Raising a lower bound with batches of operators: 7 electrons in 6 orbitals of the aminomethyl radical with its H3–C–N–H5 dihedral at 90°

The aminomethyl radical (CH₄N, SMILES [CH2]N), turned about its C–N bond so that the dihedral H3–C–N–H5 is 90° (from 41°). Bond lengths in Å: C–H3 1.07; N–H6 1.01. We keep 7 electrons in 6 localized ROHF/def2-SVP orbitals of the doublet, and freeze the other 10. Filled in the mean field: 1 = σ(N–H6), 2 = σ(C–H3), 3 = sp(N). Half filled: 4 = p(C). Empty: 5 = σ*(N–H6), 6 = σ*(C–H3).

Let a_p and b_p remove an up and a down electron from orbital p, and E_pq = a_p†a_q + b_p†b_q. Then H = Σ h_pq E_pq + ½ Σ (pq|rs) (E_pq E_rs − δ_qr E_ps) is defined by these rounded integrals, with h_pq = h_qp and (pq|rs) = (qp|rs) = (rs|pq). Any others are set to zero. That can drop small repulsion integrals, apart from their mean field, which we add to h. With that and the rounding, this H is only a model of the active space. Energies are in millihartree.
h11 = −3329, h22 = −2865, h33 = −3017, h44 = −2440, h55 = −2269, h66 = −1963, h12 = 29, h13 = −103, h14 = 1, h15 = −397, h16 = −15, h23 = −55, h24 = −8, h25 = 7, h26 = −243, h34 = −55, h35 = −2, h36 = 40, h45 = −6, h46 = 37, h56 = 8
(11|11) = 769, (11|22) = 232, (11|33) = 523, (11|44) = 294, (11|55) = 679, (11|66) = 243, (22|22) = 708, (22|33) = 286, (22|44) = 462, (22|55) = 226, (22|66) = 640, (33|33) = 655, (33|44) = 337, (33|55) = 495, (33|66) = 292, (44|44) = 528, (44|55) = 279, (44|66) = 456, (55|55) = 664, (55|66) = 235, (66|66) = 634
(13|13) = 38, (14|14) = 8, (15|15) = 166, (24|24) = 42, (26|26) = 148, (34|34) = 37, (35|35) = 27, (36|36) = 8, (46|46) = 29
(11|14) = 25, (11|15) = 54, (11|16) = 26, (11|23) = 9, (11|25) = −12, (11|26) = 34, (11|34) = 65, (11|35) = 26, (11|36) = −24, (11|45) = −8, (11|46) = −18, (22|14) = −14, (22|15) = 32, (22|16) = −14, (22|23) = −12, (22|24) = −17, (22|25) = 18, (22|26) = 11, (22|34) = −45, (22|35) = −14, (22|36) = 19, (22|45) = 11, (22|46) = 24, (33|13) = 29, (33|14) = 15, (33|15) = 130, (33|16) = 8, (33|23) = 9, (33|26) = 39, (33|34) = 80, (33|36) = −37, (33|46) = −22, (33|56) = 8, (44|14) = −17, (44|15) = 42, (44|24) = 26, (44|26) = 96, (44|34) = −52, (44|35) = −10, (44|36) = 9, (44|45) = 13, (55|14) = 22, (55|15) = 20, (55|16) = 22, (55|23) = 8, (55|25) = −12, (55|26) = 32, (55|34) = 59, (55|35) = 22, (55|36) = −24, (55|45) = −10, (55|46) = −16, (66|14) = −14, (66|15) = 34, (66|16) = −13, (66|23) = −8, (66|24) = −20, (66|25) = 15, (66|34) = −43, (66|35) = −13, (66|36) = 21, (66|45) = 11, (66|46) = 16
(13|14) = 13, (13|15) = 12, (13|34) = 10, (13|35) = 23, (13|45) = 8, (14|34) = 10, (14|35) = 10, (15|34) = 25, (15|35) = −9, (15|36) = −12, (15|45) = 10, (15|56) = 10, (24|26) = 19, (24|46) = 21, (26|34) = −17, (26|46) = −20, (34|36) = −13

E₀ is the lowest energy of this finite-basis H for 7 electrons with total spin 1/2. ⟨H⟩ is linear in the moments γ_pq = ⟨E_pq⟩ and Γ(pq|rs) = ⟨E_pq E_rs⟩ − δ_qr γ_ps, the spin-free one- and two-electron reduced density matrices (RDMs). As H is real, we can take the state to be real, with γ_pq = γ_qp and Γ(pq|rs) = Γ(rs|pq) = Γ(qp|sr). Minimizing ⟨H⟩ over all values of the moments that meet a chosen set of necessary conditions is a semidefinite program, and gives a lower bound (the variational 2-RDM method, or bootstrap).

Our operators are the excitations E_pq, the triplet excitations M_pq = √6 b_p†a_q, the singlet pairs S_pq = b_q a_p + b_p a_q, the triplet pairs T_pq = √6 a_q a_p, the hole pairs S† and T†, and c_p = √2 a_p and c†. The square roots only clear fractions. Averaging a state over all directions of its spin leaves γ and Γ unchanged, so we always do so, for trial states too. Then γ and Γ determine the averages of our operators' products.

The N-representability conditions that we impose are:
- Sum rules, two for the number of electrons and one for the total spin: Σ γ_pp = 7, Σ_r Γ(pq|rr) = 6γ_pq and Σ Γ(pq|qp) = −12.
- Box bounds: 0 ≤ γ_pp ≤ 2, 0 ≤ Γ(pp|qq) ≤ 4, and any other γ is within ±1 and Γ within ±2.
- ⟨A†A⟩ ≥ 0 for each single operator A above.
- The square O†O has ⟨O†O⟩ ≥ 0 for every real combination O of the operators in a chosen basis, so that their moment matrix ⟨A†B⟩ is positive semidefinite. It has a block for each type of operator, and the constant 1 counts as type E. Complete blocks give the P (S, T), Q (S†, T†) and G (E, M) conditions.

This H is small enough to diagonalize, so we do that first. To make a trial state, we take the main kets of the exact lowest state, and optimize and round their amplitudes. This trial state, which we don't normalize, gives an upper bound. In its kets, pq creates the singlet pair a_p†b_q† + a_q†b_p†, pp creates a_p†b_p†, and a lone p creates a_p†.
ψ = 200|11 22 33 4⟩ − 18|22 33 55 4⟩ − 17|11 33 66 4⟩ + 6|11 33 46 2⟩ − 3|11 22 55 4⟩ + 3|11 26 33 4⟩ + 3|11 33 44 6⟩ − 3|11 33 66 2⟩ − 2|11 26 44 3⟩ − 2|13 22 44 5⟩ − 2|13 22 55 4⟩ + 2|15 22 44 3⟩ − |11 22 44 6⟩ + |15 22 36 4⟩ + |33 55 66 4⟩
Its energy is U ≈ −12573.241, and its correlation energy, counted from its first ket, is 30. The orbitals hold 1.98, 1.98, 2.00, 1.00, 0.02 and 0.02 electrons. By the gap we mean U minus the lower bound, and by a gain or loss a rise or fall of the lower bound. We also solve with complete blocks beforehand, and use that bound and E₀ to judge our progress and decide when to stop.

We start from the 99 operators that come nearest to annihilating ψ, and add 11 by a quick search that, after each solve, takes the candidate with the highest estimated gain per operator. That gives this basis:
Block E: all but the constant, E11, E41, E42, E44, E52, E54, E61, E63 and E64
Block M: all but M41, M42, M43, M44, M51, M52, M53, M54, M61, M62, M63 and M64
Block S: all but S12, S14, S22, S23, S24, S33 and S34
Block S†: all but S45† and S56†
Block T: all but T12, T13, T14, T23, T24 and T34
Block T†: all but T45†, T46† and T56†
Block c: c5, c6
Block c†: c1†, c2†, c3†
The bound is then −12594.62.

For a large molecule, one solve for each operator is too slow, so here we add batches of up to 5. A candidate is an operator or small group that would give its block a negative eigenvalue at the minimizer, and its square is that of the lowest eigenvector. In each round we shortlist up to 80 candidates, by cheap estimates that use ψ. Choices are made before rounding, and ties or very near ties are broken arbitrarily. Gains, losses and computed bounds follow from the rounded gaps, so a very small gain or loss shows as zero. Moments, matrix entries, weights and other diagnostics are each rounded from unrounded values, so they can disagree in the last digits, or show as zero when small. Numbers are computed in floating point unless they are called proved. Proved bounds are rounded outwards, and the windows between them come from the printed numbers, as do percentages. By the minimizer we mean the optimal moments, taken near their analytic centre if they aren't unique.

If a square averages to −v at the minimizer, forcing it up to zero should raise the bound by about kv²/2, where k is its stiffness. A new operator often gains more than that, since it allows other squares too. One extra solve gives the stiffness of every square: 1/k = gᵀ(∇²Φ)⁻¹g, where g is the gradient of that average with respect to the independent moments, and Φ = −μ Σ log det is the interior-point solver's barrier, summed over the blocks and scalar inequalities, at the central path's point with μ = gap/200.

Candidates can overlap, if they push the minimizer the same way. With C_ij = g_iᵀ(∇²Φ)⁻¹g_j, the overlap of two is C_ij/√(C_ii C_jj), and a batch's joint estimate is the maximum of w·v − wᵀCw/2 over weights w ≥ 0. We fill batches in several ways: by violation per operator, by estimate per operator, by whatever adds most to the joint estimate per operator, and by estimate within each of the two most promising blocks, if that gives a full batch that is new. To offset the factors √6, we divide the violations in blocks M, T and T† by 3 before comparing them. We then solve again for each batch and keep the best. The gains of single candidates and pairs are shown only for comparison, and the pairs are mostly those with the lowest and highest overlaps.

The dual solution is a certificate: it writes ⟨H⟩ as the bound plus nonnegative terms, such as weighted squares. A term's slack is its value in ψ, so the slacks add up to the gap and show where the bound, or ψ, falls short. In a tight certificate, an operator's square can therefore have a large weight only if the operator nearly annihilates ψ. A certificate's split into squares isn't unique, so squares that we quote in different places can come from different splits.

Round 1. The gap is 21.38.
Slack in each block or other part of the certificate, leaving out any that rounds to zero: E 6.6, M 1.8, S 4.4, S† 7.2, T 0.1, T† 1.3.
The off-diagonal moments that lower the minimizer's energy most, relative to ψ, are Γ(15|15) = −0.24 (−0.18 in ψ; coefficient 166 in ⟨H⟩, counting every term with this moment), Γ(11|34) = −0.07 (0.00 in ψ; coefficient 130 in ⟨H⟩) and Γ(26|26) = −0.22 (−0.17 in ψ; coefficient 148 in ⟨H⟩).
The candidates in any of the batches:
add | lowest eigenvector of the enlarged matrix | eigenvalue −v | eigenvector's square in ψ | k | kv²/2 | gain
1 | 0.4 E26 − 0.3 E66 − 0.3 E15 + 0.6 + … | −0.0044 | 0.0031 | 33000 | 0.32 | 1.16
E11 | 0.5 E66 − 0.5 E11 + 0.5 E22 − 0.4 E55 + … | −0.030 | 0.0015 | 4200 | 1.9 | 6.27
E41 | 0.9 E35 − 0.2 E31 + 0.2 E26 + 0.2 E41 + … | −0.031 | 0.037 | 270 | 0.13 | 1.36
E44 | 0.6 E44 + 0.5 E26 − 0.4 E55 + 0.3 E36 + … | −0.045 | 0.0086 | 1200 | 1.2 | 3.07
E63 | 0.9 E15 − 0.3 E36 + 0.1 E34 − 0.08 E63 + … | −0.011 | 0.018 | 6200 | 0.38 | 0.89
S14 | S55 − 0.1 S46 − 0.1 S15 + 0.1 S14 + … | −0.011 | 0.016 | 94 | 0.01 | 0.32
S22 | 0.8 S66 + 0.3 S44 + 0.3 S46 + 0.1 S22 + … | −0.026 | 0.0040 | 200 | 0.07 | 1.21
S23 | 0.9 S45 + 0.2 S44 − 0.1 S55 − 0.019 S23 + … | −0.00068 | 0.035 | 1500 | <0.01 | 0.01
S24 | 0.9 S46 − 0.4 S66 + 0.2 S26 + 0.2 S24 + … | −0.034 | 0.026 | 110 | 0.06 | 1.52
S33 | 0.9 S55 − 0.2 S46 + 0.2 S66 + 0.05 S33 + … | −0.010 | 0.0094 | 5100 | 0.26 | 0.56
S45† | 0.9 S13† + 0.3 S45† + 0.2 S44† + 0.2 S11† + … | −0.072 | 0.051 | 36 | 0.09 | 3.56
Some pairs of them:
one | other | overlap | gain from both
E41 | E44 | 0.01 | 4.32
E41 | S14 | 0.70 | 1.63
E41 | S45† | 0.43 | 3.64
E63 | S23 | −0.32 | 0.89
The batches:
filled by | candidates | sum of estimates | joint estimate | gain
most violated | S45†; E44; S24; E41; E11 | 3.38 | 2.7 | 13.03
highest estimates | E11; E44; E63; 1; S33 | 4.06 | 3.5 | 10.76
best joint estimate | E11; E44; E63; S33; S23 | 3.74 | 3.7 | 10.77
block E only | E11; E44; E63; 1; E41 | 3.93 | 3.4 | 11.53
block S only | S33; S24; S22; S14; S23 | 0.40 | 0.37 | 4.42
We keep E11, E41, E44, S24 and S45†. The sum E11 + E55 counts the electrons in σ(N–H6) and σ*(N–H6) together, and that number fluctuates much less than its parts: its variance is 0.0011 in ψ, against 0.033 for E11 alone. The new certificate has E11 in the square of E66 − 0.94 E55 + 0.89 E22 − 0.84 E11 − 0.37 E34 + …, with weight 145, and its cross terms with E11 supply 89 of the coefficient 130 of Γ(11|34) in ⟨H⟩.

Round 2. The gap is 8.35.
Terms with most slack, taking at most one from each block: the square of S24† − 0.41 S33† − 0.36 S26† + 0.13 S46† + … with weight 79 has 1.4; the square of S46 − 0.46 S66 + 0.18 S26 − 0.17 S44 + … with weight 66 has 1.3.
Off the diagonal, the energy is lowered most by Γ(11|34) = −0.05 (0.00 in ψ; coefficient 130 in ⟨H⟩), Γ(33|34) = −0.026 (0.000 in ψ; coefficient 160 in ⟨H⟩), Γ(26|26) = −0.192 (−0.168 in ψ; coefficient 148 in ⟨H⟩) and Γ(24|46) = −0.11 (−0.05 in ψ; coefficient 42 in ⟨H⟩).
The candidates in any of the batches:
add | eigenvector | −v | in ψ | k | kv²/2 | gain
E42 | 0.8 E46 + 0.4 E36 − 0.2 E32 + 0.1 E42 + … | −0.013 | 0.013 | 4800 | 0.41 | 0.60
E52 | 0.4 E35 + 0.4 E66 + 0.3 E14 − 0.011 E52 + … | −0.00023 | 0.0030 | 7100 | <0.01 | 0.01
E61 | 0.8 E35 − 0.3 E22 + 0.3 E55 + 0.03 E61 + … | −0.0019 | 0.0026 | 7200 | 0.01 | 0.16
E63 | 0.9 E15 − 0.2 E36 − 0.1 E13 − 0.07 E63 + … | −0.010 | 0.0087 | 7800 | 0.39 | 1.45
E64 | 0.9 E26 − 0.3 E35 − 0.2 E46 − 0.07 E64 + … | −0.0024 | 0.0040 | 7700 | 0.02 | 0.32
M44, M62 | 0.9 M26 − 0.3 M46 + 0.2 M24 + 0.1 M34 + … | −0.030 | 0.011 | 33 | 0.01 | 2.11
M53 | 0.6 M36 − 0.5 M35 + 0.4 M16 + 0.04 M53 + … | −0.0044 | 0.0065 | 39 | <0.01 | 0.04
M62 | 0.9 M26 − 0.4 M46 + 0.2 M24 − 0.09 M62 + … | −0.015 | 0.0090 | 36 | <0.01 | 0.45
S12 | 0.6 S45 − 0.5 S55 + 0.4 S46 − 0.009 S12 + … | −0.00011 | 0.0085 | 5200 | <0.01 | 0.00
S14 | 0.8 S55 − 0.3 S46 + 0.3 S66 + 0.04 S14 + … | −0.0017 | 0.0075 | 48 | <0.01 | 0.02
S22 | 0.9 S66 + 0.4 S44 + 0.09 S22 + 0.09 S46 + … | −0.028 | 0.0024 | 2600 | 1.0 | 0.88
S23 | 0.6 S66 + 0.6 S55 + 0.4 S44 − 0.012 S23 + … | −0.00027 | 0.012 | 3200 | <0.01 | 0.01
S33 | 0.8 S55 + 0.4 S66 − 0.3 S46 + 0.03 S33 + … | −0.0043 | 0.0073 | 8000 | 0.07 | 0.14
T46† | 0.8 T24† − 0.5 T36† − 0.2 T26† + 0.06 T46† + … | −0.0078 | 0.018 | 2300 | 0.07 | 0.16
Some pairs of them:
one | other | overlap | gain from both
E52 | E61 | 0.72 | 0.18
E52 | S12 | 0.70 | 0.01
M44, M62 | S23 | −0.74 | 2.11
M44, M62 | S33 | 0.00 | 2.30
The batches:
filled by | candidates | sum of estimates | joint estimate | gain
most violated | S22; E42; E63; M44, M62 | 1.81 | 1.6 | 4.04
highest estimates | S22; E63; E42; S33; T46† | 1.94 | 1.5 | 2.76
best joint estimate | S22; E63; E42; M53; M62 | 1.80 | 1.7 | 2.62
block S only | S22; S33; S23; S14; S12 | 1.07 | 1.0 | 1.24
block E only | E63; E42; E64; E61; E52 | 0.83 | 0.73 | 2.55
We keep E42, E63, M44, M62 and S22.

Round 3. The gap is 4.31.
Terms with most slack: the square of M26 − 0.25 M22 − 0.21 M46 + 0.21 M24 + … with weight 142 has 0.6; the square of S33† − 0.91 S24† + 0.44 S23† − 0.24 S22† + … with weight 35 has 0.42; the square of E15 − E66 + 0.99 E55 − 0.96 E22 + … with weight 99 has 0.40.
The candidates in any of the batches:
add | eigenvector | −v | in ψ | k | kv²/2 | gain
E54 | 0.9 E36 + 0.3 E15 − 0.2 E35 + 0.1 E54 + … | −0.0095 | 0.011 | 130 | 0.01 | 0.24
E64 | 0.7 E26 − 0.5 E24 − 0.3 E15 − 0.07 E64 + … | −0.0028 | 0.0039 | 10000 | 0.04 | 0.23
M41, M53, M64 | 0.8 M35 + 0.4 M46 − 0.4 M26 + 0.1 M24 + … | −0.017 | 0.019 | 220 | 0.03 | 0.41
M42 | 0.9 M26 − 0.4 M36 − 0.2 M55 − 0.03 M42 + … | −0.0021 | 0.0032 | 19000 | 0.04 | 0.14
M51 | 0.7 M15 − 0.6 M26 + 0.2 M34 − 0.08 M51 + … | −0.0093 | 0.0041 | 79 | <0.01 | 0.12
M61 | 0.7 M66 − 0.6 M11 − 0.2 M35 − 0.03 M61 + … | −0.0054 | 0.010 | 1300 | 0.02 | 0.09
S12 | 0.7 S26 − 0.4 S46 − 0.4 S15 − 0.03 S12 + … | −0.0015 | 0.0032 | 11000 | 0.01 | 0.02
S14 | S55 + 0.1 S56 − 0.1 S15 + 0.07 S14 + … | −0.0041 | 0.0055 | 51 | <0.01 | 0.10
S23 | 0.6 S66 + 0.6 S55 + 0.3 S15 − 0.015 S23 + … | −0.00038 | 0.0022 | 6300 | <0.01 | 0.01
S33 | 0.8 S55 + 0.5 S66 − 0.2 S46 + 0.03 S33 + … | −0.0047 | 0.0028 | 13000 | 0.14 | 0.16
S34 | 0.7 S56 − 0.7 S55 − 0.2 S66 + 0.09 S34 + … | −0.0045 | 0.0094 | 690 | 0.01 | 0.03
S56† | 0.8 S34† − 0.3 S13† + 0.3 S15† + 0.06 S56† + … | −0.0059 | 0.0066 | 180 | <0.01 | 0.06
T56† | 0.6 T15† + 0.6 T26† + 0.5 T34† − 0.03 T56† + … | −0.0054 | 0.0072 | 2300 | 0.03 | 0.07
Some pairs of them:
one | other | overlap | gain from both
E54 | S56† | 0.95 | 0.26
M51 | S14 | −0.84 | 0.16
S12 | S14 | 0.00 | 0.13
S14 | S56† | 0.93 | 0.15
The batches:
filled by | candidates | sum of estimates | joint estimate | gain
most violated | E54; S56†; S33; S34; S14 | 0.16 | 0.15 | 0.54
highest estimates | S33; M42; E64; T56†; M61 | 0.27 | 0.27 | 0.71
best joint estimate | S33; M42; T56†; E64; M51 | 0.25 | 0.29 | 0.76
block S only | S33; S12; S34; S23; S14 | 0.16 | 0.15 | 0.44
block M only | M42; M61; M41, M53, M64 | 0.09 | 0.08 | 0.73
We keep E64, M42, M51, S33 and T56†.

Round 4. The gap is 3.55.
The candidates in any of the batches:
add | eigenvector | −v | in ψ | k | kv²/2 | gain
E54 | 0.8 E36 + 0.5 E15 − 0.2 E35 + 0.07 E54 + … | −0.0051 | 0.0061 | 1700 | 0.02 | 0.25
M43 | 0.7 M15 − 0.4 M36 + 0.3 M11 − 0.03 M43 + … | −0.0019 | 0.0039 | 15000 | 0.03 | 0.08
M53 | 0.6 M35 − 0.5 M15 − 0.4 M31 − 0.03 M53 + … | −0.0030 | 0.0061 | 3100 | 0.01 | 0.06
M54 | 0.8 M15 + 0.5 M36 − 0.1 M35 − 0.04 M54 + … | −0.0041 | 0.0069 | 3200 | 0.03 | 0.10
M61 | 0.6 M66 − 0.6 M11 + 0.3 M32 − 0.013 M61 + … | −0.00094 | 0.0062 | 14000 | 0.01 | 0.02
M64 | 0.7 M26 − 0.5 M35 + 0.3 M15 + 0.05 M64 + … | −0.0047 | 0.0076 | 1600 | 0.02 | 0.24
S14 | S55 − 0.1 S56 − 0.1 S66 + 0.07 S14 + … | −0.0045 | 0.0056 | 6500 | 0.07 | 0.18
S34 | 0.7 S55 − 0.5 S56 − 0.4 S66 − 0.06 S34 + … | −0.0021 | 0.0045 | 2600 | 0.01 | 0.02
S56† | 0.8 S34† − 0.3 S13† − 0.3 S14† + 0.04 S56† + … | −0.0029 | 0.0054 | 4000 | 0.02 | 0.05
T45† | 0.7 T35† + 0.5 T34† + 0.3 T15† − 0.018 T45† + … | −0.00074 | 0.0023 | 18000 | <0.01 | 0.02
T46† | 0.8 T26† + 0.3 T36† + 0.2 T35† − 0.022 T46† + … | −0.00091 | 0.0042 | 18000 | 0.01 | 0.03
Some pairs of them:
one | other | overlap | gain from both
E54 | S56† | 0.85 | 0.28
M43 | M54 | −0.16 | 0.22
M54 | S56† | 0.63 | 0.14
M64 | S56† | 0.83 | 0.30
The batches:
filled by | candidates | sum of estimates | joint estimate | gain
most violated | E54; S14; S56†; S34; M64 | 0.14 | 0.07 | 0.58
highest estimates | S14; M43; M54; E54; M64 | 0.17 | 0.11 | 0.62
best joint estimate | S14; M43; M53; T46†; T45† | 0.12 | 0.12 | 0.34
block M only | M43; M54; M64; M53; M61 | 0.10 | 0.07 | 0.57
We keep E54, M43, M54, M64 and S14.

With 20 operators added, the bound is −12576.173 and the gap is 2.932. We stop here, because little is left to gain in this way.

To judge what completing one block would gain, we can add up kv²/2 over the negative eigenvectors that it would have at the last minimizer:
block | lowest eigenvalue | Σ kv²/2 | gain
E | −0.00029 | 0.009 | 0.055
M | −0.0021 | 0.025 | 0.118
S | −0.00089 | 0.010 | 0.031
S† | −0.00040 | 0.005 | 0.022
T | 0.0010 | 0 | 0.000
T† | −0.0010 | 0.009 | 0.038
Completing every block, which gives all of P, Q and G, would leave a gap of 2.723. Adding the T1 and T2 conditions as well, ⟨O†O + OO†⟩ ≥ 0 for every cubic O, would leave 0.547.

The sum-of-squares certificate for the conditions that we chose, rounded to rational numbers and verified in exact arithmetic, proves E₀ ≥ −12576.173. These are some of its main squares:
weight | operator | slack
513 | E15 + 0.09 E51 + 0.06 E11 − 0.06 E22 + … | 0.21
242 | E26 + 0.2 E36 + 0.13 E44 − 0.12 E34 + … | 0.19
193 | M26 + 0.12 M66 + 0.12 M22 − 0.09 M62 + … | 0.32
178 | E66 + 0.98 E22 − 0.81 E55 − 0.81 E11 + … | 0.19
61 | S55 − 0.13 S15 + 0.09 S11 − 0.08 S45 + … | 0.08
44 | M15 + 0.18 M34 + 0.15 M35 + 0.11 M14 + … | 0.07
To see why E15 and E51 go together, note that E15|22 33 55 4⟩ = E51|11 22 33 4⟩. These kets have amplitudes −18 and 200 in ψ, so they cancel in E15 + 0.09 E51. Its square averages to 0.0013 in ψ, against 0.017 for E15 alone.
Since E26 puts an electron into the nearly full σ(C–H3), it nearly annihilates ψ, and its square averages to only 0.015 there.
Note that M26|11 33 66 4⟩ = −M62|11 22 33 4⟩. These kets have amplitudes −17 and 200 in ψ, so they cancel in M26 − 0.085 M62. Its square averages to 0.0041 in ψ, against 0.047 for M26 alone.

With the trial state, we have proved −12576.173 ≤ E₀ ≤ −12573.240, a window of 2.933, or 10% of ψ's correlation energy. Our earlier diagonalization gave E₀ ≈ −12573.665, so the lower bound is off by 2.508 and the upper by 0.425.